Bound states of a waveguide link with two leads

↑ · · A B ·
C D E F G H
· · I J K L
M N O · P ·
· ↓ · · · ·

A to P are unit squares. Each arrow continues its row or column to infinity. With hard walls, bound the eigenvalues λₙ of −∇² below the continuum.

Bounds are rounded outwards (lower ones down, upper ones up). Gaps and binding energies come from the printed numbers.

The leads are 1 wide, so the continuum's edge is π² = 9.869604. Cutting off the leads and separating these pieces, with Neumann conditions on all sides that aren't entirely wall, can only lower any level that lies below the edge:

piece | size | hard on | levels/π²
AFJ, EIO | 1×3 | bottom, top | 0 + (1/3)² = 1/9; 0 + (2/3)² = 4/9; too high: 0 + 1 = 1
BGK | 1×3 | top | 0 + (1/6)² = 1/36; 0 + (1/2)² = 1/4; 0 + (5/6)² = 25/36; too high: 1 + (1/6)² = 37/36
C | 1×1 | left, bottom | (1/2)² + (1/2)² = 1/2; too high: (1/2)² + (3/2)² = 5/2
D | 1×1 | bottom, top | too high: 0 + 1 = 1
HL | 1×2 | right, bottom, top | (1/2)² + (1/2)² = 1/2; too high: (1/2)² + 1 = 5/4
M | 1×1 | left, bottom, top | too high: (1/2)² + 1 = 5/4
N | 1×1 | top | 0 + (1/2)² = 1/4; too high: 1 + (1/2)² = 5/4
P | 1×1 | left, right, bottom | too high: 1 + (1/2)² = 5/4

With ten values below 1, at most ten levels lie there. Hard walls around EFGHIJKL (4×2, with 5/16, 1/2 and 13/16) prove at least three.

Cut each lead off. A hard wall at the cut raises the levels. A Robin wall with the coefficient κ = √(t − ε), where t is that lead's threshold, can only lower any level that lies below the energy ε. With ε at the edge, finite elements (Lehmann–Goerisch from below, Ritz from above) bracket the count:

lead kept, in widths | Robin levels ≥ | hard levels ≤ | count | time
0 | 2.167, 4.375, 5.445, 6.391, 7.502, 8.262, 9.446, 9.663, 10.64 | 2.168, 4.379, 5.453, 7.485, 8.924, 9.630, 10.35 | 6 to 8 | 0.6 s
1/2 | 2.167, 4.377, 5.450, 7.308, 7.617, 8.895, 9.496, 9.669, 10.61 | 2.168, 4.378, 5.452, 7.447, 8.046, 9.498, 9.747, 9.851, 10.92 | 8 | 0.6 s
3/2 | 2.167, 4.377, 5.450, 7.402, 7.759, 9.105, 9.529, 9.673, 10.50 | 2.168, 4.378, 5.451, 7.409, 7.784, 9.219, 9.593, 9.687, 10.68 | 8 | 0.5 s

Putting ε at each level gives the lower bounds below, and trial tails that decay at the rate κ give the upper ones. Binding is the edge minus the upper bound.

n | κ | lower | upper | binding/edge | gap/binding
1 | 2.775 | 2.16707 | 2.16709 | 78.0% | 0.00026%
2 | 2.343 | 4.37751 | 4.37757 | 55.6% | 0.0011%
3 | 2.101 | 5.45086 | 5.45090 | 44.8% | 0.00091%
4 | 1.569 | 7.40575 | 7.40587 | 25.0% | 0.0049%
5 | 1.448 | 7.77106 | 7.77128 | 21.3% | 0.010%
6 | 0.8441 | 9.15652 | 9.15673 | 7.22% | 0.029%
7 | 0.5624 | 9.55279 | 9.55312 | 3.21% | 0.10%
8 | 0.438 | 9.67736 | 9.67766 | 1.94% | 0.16%

So exactly eight levels lie below the edge. The maps give the trial probabilities in percent (uncertified), with the sign of ψ, or ± where both signs matter.

n = 1, with under 1% in the leads:
 ·  ·  ·  4  4  ·
<1 <1  4 25 25  3
 ·  ·  3 13 16  3
<1 <1 <1  · <1  ·

n = 2, with under 1% in the leads:
  ·   ·   ·  +1  <1   ·
 <1  +1 +15 +13 −12  −9
  ·   · +15 +10 −13  −9
 <1  <1  +1   ·  −1   ·

n = 3, with under 1% in the leads:
  ·   ·   · +18 +18   ·
 <1  <1  −2 +12 ±12  −2
  ·   ·  −7  −8 −14  −5
 <1  <1  −1   ·  −1   ·

n = 4, with 3% in the leads:
  ·   ·   ·  +1  +2   ·
 <1  +1  +7  −5  ±7 +12
  ·   · +11 −11 ±10  +6
 +1 +13  +9   ·  −1   ·

n = 5, with 11% in the leads:
  ·   ·   ·  <1  <1   ·
 <1  −2  −9  ±2  ±2  −5
  ·   ·  ±2  +3  ±4  −3
 +5 +40 +12   ·  <1   ·

n = 6, with 24% in the leads:
  ·   ·   ·  <1  <1   ·
+39 +20  +4  <1  −1  −1
  ·   ·  −4  −2  +2  <1
 <1  +1  −1   ·  +1   ·

n = 7, with 12% in the leads:
  ·   ·   ·  −3  +3   ·
 +6  ±1  −8 −13  +9  ±1
  ·   · +15  +5  ±3  −6
 −2  −5  +7   ·  −1   ·

n = 8, with 3% in the leads:
  ·   ·   · +15 +10   ·
 <1  <1  <1  ±8 −12  −5
  ·   ·  +5  ±2 +23  +3
 <1  −2  +3   ·  +9   ·